⁴⁴Ca in the f7/2–p3/2–p1/2–f5/2 shell model with a surface delta force

⁴⁴Ca is modelled as four neutrons outside an inert ⁴⁰Ca core, in the finite basis of the orbits 0f7/2, 1p3/2, 1p1/2 and 0f5/2 at ε = 0, 2.1, 4 and 6.5 MeV. They interact only through the surface delta force −4πA δ(Ω₁₂), with all radial integrals set to 1 and A = 0.5 MeV. Bound the ground-state energy E, the lowest of 565 levels.

Bounds are rounded outwards (lower ones down, upper ones up). Gaps come from the printed numbers, and each set of other percentages is rounded to sum to 100%, counting any unlisted rest.

Some diagonal elements of the interaction V, in MeV:
f7/2–f7/2, J = 0, 2, 4, 6: −2.00, −0.48, −0.23, −0.12
f7/2–p3/2, J = 2…5: −1.03, 0, −0.32, 0
f7/2–p1/2, J = 3, 4: 0, −0.44
p3/2–p3/2, J = 0, 2: −1.00, −0.20
p3/2–p1/2, J = 1, 2: 0, −0.40
p1/2–p1/2, J = 0: −0.50
Between J = 0 pairs in f7/2, p3/2, p1/2, f5/2, V ≈ [−2.00, −1.41, −1.00, −1.73; −1.41, −1.00, −0.71, −1.22; −1.00, −0.71, −0.50, −0.87; −1.73, −1.22, −0.87, −1.50].

Average over all determinants of (f7/2)⁴. Pair counts times means of the unrounded V are 6·(−0.286) for f7/2–f7/2. With Σε = 0, this centroid gives E ≤ −1.71.

H is the sum over 6 pairs of V + (ε₁ + ε₂)/3, whose lowest eigenvalues are at least −3.709 (J = 0), −2.009 (J = 2), −0.777 (J = 4) and −0.167 (J = 6). So E ≥ 6·(−3.709) ≥ −22.26. By Yang's bound one pair state holds at most 4·18/(2·20) = 9/5 pairs, so filling the multiplets gives E ≥ (9/5)·(−3.709) + (21/5)·(−2.009) ≥ −15.12.

Minimizing ⟨H⟩ over two-body density matrices that obey necessary conditions gives a lower bound. Coupled to good angular momentum, the matrix has 94 entries. D, Q and G require ⟨O†O⟩ ≥ 0 for O = aa, a†a† and a†a, and T1 and T2 require ⟨O†O + OO†⟩ ≥ 0 for a†a†a† and a†a†a, in blocks labelled by the rank of O. Where a row's optimum clearly violates a block not yet imposed, one is named.
conditions | blocks, largest size | E ≥ | gap | violated eigenvalue | time
D | 7, 8 | −22.252 | 452% | G(1): −0.66 | 50 ms
DQ | 14, 8 | −22.252 | 452% | G(1): −0.66 | 80 ms
DG | 15, 13 | −5.508 | 2.0% | T2(11/2): −0.0065 | 0.2 s
DQG | 22, 13 | −5.508 | 2.0% | T2(11/2): −0.0065 | 0.2 s
+T1 | 31, 28 | −5.508 | 2.0% | T2(11/2): −0.0065 | 0.6 s
+T2 | 41, 89 | −5.458 | 0.64% | – | 4 s
From above, Hartree–Fock (0.1 s) gives −2.717, seniority 0 (9 states, 10 ms) gives −5.409 and diagonalization (565 states, 20 ms) gives −5.434. So −5.458 ≤ E ≤ −5.434 MeV, with the lower bound from the +T2 row, whose own certificate isn't printed. Gaps to that upper bound are shares of 3.724 MeV, the trial state's gain below the centroid.

In the trial state, the DQG certificate's squares make up its gap of 0.074 MeV (D 69%, G 31%). Of its 8 G blocks, these matter most. Listed, from unrounded values, are the lowest eigenvalue at the DQ optimum, the MeV lost if the block is dropped, its squares' value in the trial state, and the main transitions in its leading square.
block | eigenvalue | loss | value | transitions
(3) | −0.66 | 0.70 | 0.01 | 34% f5/2→p1/2, 32% f5/2→f5/2, 15% p1/2→f5/2
(1) | −0.66 | 0.56 | 0.004 | 46% f5/2→f5/2, 37% f5/2→p3/2, 9% p1/2→p1/2
(5) | −0.66 | 0.50 | 0.002 | 50% f7/2→f7/2, 42% p3/2→f7/2, 6% f7/2→p3/2
(2) | −0.47 | 0.026 | 0.01 | 24% f5/2→p3/2, 22% f5/2→f7/2, 18% p3/2→f7/2
(4) | −0.47 | 0.017 | 0.003 | 40% f5/2→f7/2, 27% p1/2→f7/2, 20% f5/2→p3/2

The orbits' occupations (uncertified), and the number of pairs in the fullest J = 0 state, with I the total spin:
optimum | f7/2 | p3/2 | p1/2 | f5/2 | pairs | ⟨I²⟩
DQ | 2.65 | 0.70 | 0.22 | 0.42 | 6.00 | −96.6
DQG | 3.56 | 0.30 | 0.06 | 0.08 | 1.58 | 0.006
+T1 | 3.56 | 0.30 | 0.06 | 0.08 | 1.58 | 0.006
+T2 | 3.57 | 0.29 | 0.06 | 0.08 | 1.58 | 0.1
Hartree–Fock | 3.80 | 0.19 | 0.01 | 0.004 | 0.45 | 12.9
seniority 0 | 3.56 | 0.30 | 0.06 | 0.08 | 1.60 | 0
diagonalization | 3.56 | 0.30 | 0.06 | 0.08 | 1.59 | 0

With ⟨H⟩ ≤ −5.43 added, the last rung proves that the lowest state has, on average, 3.44 to 3.68 nucleons in f7/2, 0.20 to 0.41 in p3/2, 0.02 to 0.10 in p1/2 and 0.04 to 0.13 in f5/2. So f7/2 holds at least 0.32 fewer than the 4 of simple filling.